Bounds on the charge gap of 1-phenylbutadiene in the Hubbard model

The molecule is C₁₀H₁₀, with the SMILES C=CC=Cc1ccccc1. Its 10 carbons, numbered in that order, have one π orbital each, and the 10 bonds are 1–2–…–10 and 5–10. The Hamiltonian is H = −t Σ hᵢⱼ + U Σ nᵢ↑nᵢ↓, where hᵢⱼ = Σσ (c†ᵢσ cⱼσ + h.c.) hops along a bond. Here t = 1 and U = 1, so energies are in units of t.

E(N) is the lowest energy of this finite lattice model with N π electrons and any spin. We bound Δ = E(11) + E(9) − 2E(10), the model's ionization energy less its electron affinity.

Bounds are rounded outwards (lower ones down, upper ones up). Differences and percentages come from the printed numbers.

The Hückel levels are ±2.154, ±1.650, ±1.188, ±1 and ±0.474, so 10 free electrons close a shell below a gap of 0.948. Atom by atom, the frontier orbitals are (0.53, 0.25, −0.41, −0.45, 0.20, 0.27, −0.07, −0.30, −0.07, 0.27) at −0.474 and (0.53, −0.25, −0.41, 0.45, 0.20, −0.27, −0.07, 0.30, −0.07, −0.27) at 0.474. The graph is bipartite, so particle–hole symmetry gives E(11) = E(9) + 1.

energy | N = 9 | N = 10 | N = 11 | second difference
free electrons | −12.458 | −12.932 | −12.458 | 0.948
least interaction energy | 0 | 0 | 1 | 1
best determinant found (upper bounds) | −10.467 | −10.432 | −9.467 | 0.930
Lanczos vector (upper bounds) | −10.619 | −10.620 | −9.619 | 1.002

The Lanczos vectors have spins 1/2, 0 and 1/2. To prove Δ > 0, lower bounds on E(9) and E(11) must add up to more than 2×(−10.620) = −21.240. For each N we minimize ⟨H⟩ over moments for which ⟨A†B⟩ is a positive semidefinite matrix and ⟨A†(Σnᵢ − N)⟩ = 0, averaging over the symmetry (6↔10, 7↔9), and verify the dual solution in interval arithmetic. For N = 9 and 11 every multiplet has a member with total Sᶻ = ½, so that is fixed too. Rung 0 draws A and B from 1, cᵢσ, nᵢ, nᵢ↑nᵢ↓, cᵢ↑cᵢ↓ and the spins Sᵢ, and each later rung adds a family, all together with adjoints, spin-rotated images and i ↔ j.

rung | added | most moments | seconds | E(9) ≥ | E(10) ≥ | E(11) ≥ | Δ ≥ | Δ ≤
0 | – | 421 | 0.6 | −12.459 | −12.933 | −11.459 | −2.678 | 5.628
1 | nᵢ↓cᵢ↑ on the 10 atoms | 603 | 0.8 | −10.778 | −10.737 | −9.778 | 0.684 | 1.236
2 | Sᶻᵢcⱼ↑ + S⁻ᵢcⱼ↓ on the 10 bonds | 1205 | 3.3 | −10.688 | −10.673 | −9.688 | 0.864 | 1.108
3 | Sᶻᵢcₖ↑ + S⁻ᵢcₖ↓ on the 11 pairs i, k two bonds apart | 2267 | 21 | −10.664 | −10.649 | −9.664 | 0.912 | 1.060
4 | c†ⱼ↓cᵢ↑cᵢ↓ on the 10 bonds | 3471 | 51 | −10.657 | −10.647 | −9.657 | 0.926 | 1.056
5 | c†ᵢσ cⱼσ′ and cᵢσ cⱼσ′ on the 10 bonds | 4157 | 80 | −10.646 | −10.639 | −9.646 | 0.948 | 1.040

Rung 1 is the first to prove Δ > 0. By the last, 10 electrons are favoured over both 9 and 11 for every chemical potential between −10.620 + 10.646 = 0.026 and −9.646 + 10.620 = 0.974. Rung 5 shows that the determinants' 0.930 is too low. The last brackets on the three energies are 0.027, 0.019 and 0.027 wide, which makes that on Δ 0.092 wide, or 9.2% of the trial states' |Δ|.

Rung 3 gives these bounds when it is told less about the sector.

rung 3 with | E(9) ≥ | E(10) ≥ | E(11) ≥ | Δ ≥ | Δ ≤
no condition on Sᶻ | −10.697 | −10.649 | −9.697 | 0.846 | 1.060
only ⟨Σnᵢ⟩ = N | −10.697 | −10.649 | −9.697 | 0.846 | 1.060

These are some of the last rung's uncertified moments, with the symmetry-averaged trial states' in brackets.

moment | N = 9 | N = 10 | N = 11
⟨n₁⟩ | 0.786 (0.781) | 1.000 (1.000) | 1.214 (1.219)
⟨n₂⟩ | 0.906 (0.905) | 1.000 (1.000) | 1.094 (1.095)
⟨n₃⟩ | 0.839 (0.836) | 1.000 (1.000) | 1.161 (1.164)
⟨n₄⟩ | 0.805 (0.800) | 1.000 (1.000) | 1.195 (1.200)
⟨n₅⟩ | 0.945 (0.948) | 1.000 (1.000) | 1.055 (1.052)
⟨n₆⟩ | 0.928 (0.929) | 1.000 (1.000) | 1.072 (1.071)
⟨n₇⟩ | 0.977 (0.980) | 1.000 (1.000) | 1.023 (1.020)
Σ⟨nᵢ↑nᵢ↓⟩ | 1.625 (1.679) | 2.084 (2.122) | 2.625 (2.679)

For other values of U rung 3 gives:

U | E(9) | E(10) | E(11) | Δ ≥ | trial Δ | Δ ≤
2 | [−9.256, −9.099] | [−8.784, −8.688] | [−7.256, −7.099] | 0.864 | 1.178 | 1.370
4 | [−7.371, −6.947] | [−6.142, −5.920] | [−3.371, −2.947] | 1.098 | 1.946 | 2.390
8 | [−5.526, −4.901] | [−3.549, −3.340] | [2.474, 3.099] | 3.628 | 4.878 | 5.296
16 | [−4.200, −3.574] | [−1.835, −1.734] | [11.800, 12.426] | 11.068 | 12.320 | 12.522